Free energy of a sixteen-vertex model on the square lattice

Each edge of the infinite square lattice is empty (0) or carries a bond (1). A vertex has Boltzmann weight 2 with no bond, three bonds or four bonds; 1 with two bonds at a right angle; and is otherwise forbidden. Bound κ = lim Z^(1/N), where Z sums these weights on a rectangle of N vertices, with the outgoing edges free. The free energy per vertex is −kT ln κ.

Bounds are rounded outwards (lower ones down, upper ones up), and the gaps between them come from the printed numbers.

Let λₙ and μₙ be the growth factors of Z per row on an open strip and on a cylinder, with rows of n vertices. Building Z column by column instead uses a matrix S that is symmetric, because the weights are mirror symmetric. Rayleigh's principle for S, with half of a strip as trial vector, gives κ^(n−m) ≥ λₙ/λₘ for even m < n, and tr Sⁿ gives κⁿ ≤ μₙ for even n (Calkin–Wilf).

Each growth factor is the top eigenvalue of a transfer matrix T, in which a row stands for the n edges that lead to the next. Rows equivalent under spatial symmetry form one class. Entry (i, j) sums the weights of all rows of class j that can follow one of class i. Rows that are forbidden, or that nothing can follow, are left out.

With no vertices a row is one free edge, so λ₀ = 2.
Strip of 1, on 0, 1: T = [2 4; 4 6], so λ₁ = 4 + 2√5 ≈ 8.4721.
Strip of 2, on 00, 01, 11: T = [4 4 10; 2 14 14; 10 28 20] has the characteristic factor x³ − 38x² − 84x + 888, so λ₂ ≈ 39.556.
Cylinder of 2, joined both ways round, on 00, 01, 11: T = [4 0 6; 0 6 8; 6 16 12], so μ₂ = 22.
Strip of 3, on 000, 001, 010, 011, 101, 111: T = [8 8 0 12 2 24; 4 10 6 32 4 34; 0 12 0 24 24 30; 6 32 12 46 34 44; 2 8 24 68 8 48; 24 68 30 88 48 64] maps (7, 12, 12, 21, 20, 35) to (1284, 2162, 2178, 3756, 3666, 6392), so 3756/21 ≤ λ₃ ≤ 1284/7. Numerically, λ₃ ≈ 181.34.
Cylinder of 3, on 000, 001, 011, 111: T = [8 0 6 14; 0 4 22 18; 2 22 44 24; 14 54 72 32] has the characteristic factor x³ − 88x² − 1040x + 20096, so μ₃ ≈ 96.612.
Strip of 4, on 0000, 0001, 0010, 0011, 0101, 0110, 0111, 1001, 1011, 1111: T = [16 16 0 24 0 4 28 4 12 58; 8 20 12 22 6 14 78 8 20 82; 0 12 4 38 14 8 44 6 70 74; 12 22 38 90 32 16 98 8 98 108; 0 6 14 32 58 28 114 12 106 104; 4 28 16 32 56 16 64 58 148 100; 14 78 44 98 114 32 148 82 212 144; 4 16 12 16 24 58 164 16 32 116; 6 20 70 98 106 74 212 16 148 152; 58 164 148 216 208 100 288 116 304 208] maps (6, 10, 10, 17, 17, 17, 30, 17, 29, 51) to (4946, 8320, 8406, 14444, 14208, 14530, 24778, 14006, 24338, 42412), so 14006/17 ≤ λ₄ ≤ 14530/17. Numerically, λ₄ ≈ 834.29.
Cylinder of 4, on 0000, 0001, 0011, 0101, 0111, 1111: T = [16 0 16 0 16 34; 0 8 24 4 54 44; 4 24 58 16 104 60; 0 8 32 34 120 56; 4 54 104 60 192 80; 34 176 240 112 320 112] maps (3, 5, 9, 9, 15, 27) to (1350, 2290, 3978, 3946, 6798, 11974), so 3946/9 ≤ μ₄ ≤ 2290/5. Numerically, μ₄ ≈ 447.59.

Each eigenvalue lies between a Rayleigh quotient and the largest ratio (Tv)ᵢ/vᵢ of a positive vector (Collatz–Wielandt), and what follows uses those enclosures unrounded, or the exact values. The table skips some odd n, takes the best m, and gives the least gap so far in ln κ over the estimated entropy, Δ ≈ 0.946 per vertex.
n | m | κ ≥ | κ ≤ | gap/Δ | time
1 | 0 | 4.2360 | – | – | <0.01 s
2 | 0 | 4.4472 | 4.6905 | 5.6% | <0.01 s
3 | 2 | 4.5844 | – | 2.4% | <0.01 s
4 | 2 | 4.5925 | 4.5996 | 0.16% | <0.01 s
5 | 4 | 4.5976 | – | 0.046% | <0.01 s
6 | 4 | 4.59788 | 4.59812 | 0.0055% | <0.01 s
8 | 6 | 4.5980733 | 4.5980811 | 0.00018% | <0.01 s
10 | 8 | 4.59807988 | 4.59808015 | 6.2×10⁻⁶% | 0.01 s
12 | 10 | 4.5980801150 | 4.5980801243 | 2.1×10⁻⁷% | 0.05 s

Parity matters here: λ₂/λ₁ = 4.669 exceeds κ and μ₃^(1/3) = 4.5886 is below κ.

Altogether 1.5256388500 ≤ ln κ ≤ 1.5256388521. With all weights raised to the powers 1 ∓ 0.0001, μ₁₂ gives κ ≤ 4.5978134086 and κ ≤ 4.5983468593. As ln κ is convex in that power, chords to κ ≥ 4.5980801150 bound its slope, the mean log weight per vertex: 0.580055 ≤ ⟨ln w⟩ ≤ 0.580105. So the entropy has 0.945533 ≤ ln κ − ⟨ln w⟩ ≤ 0.945584.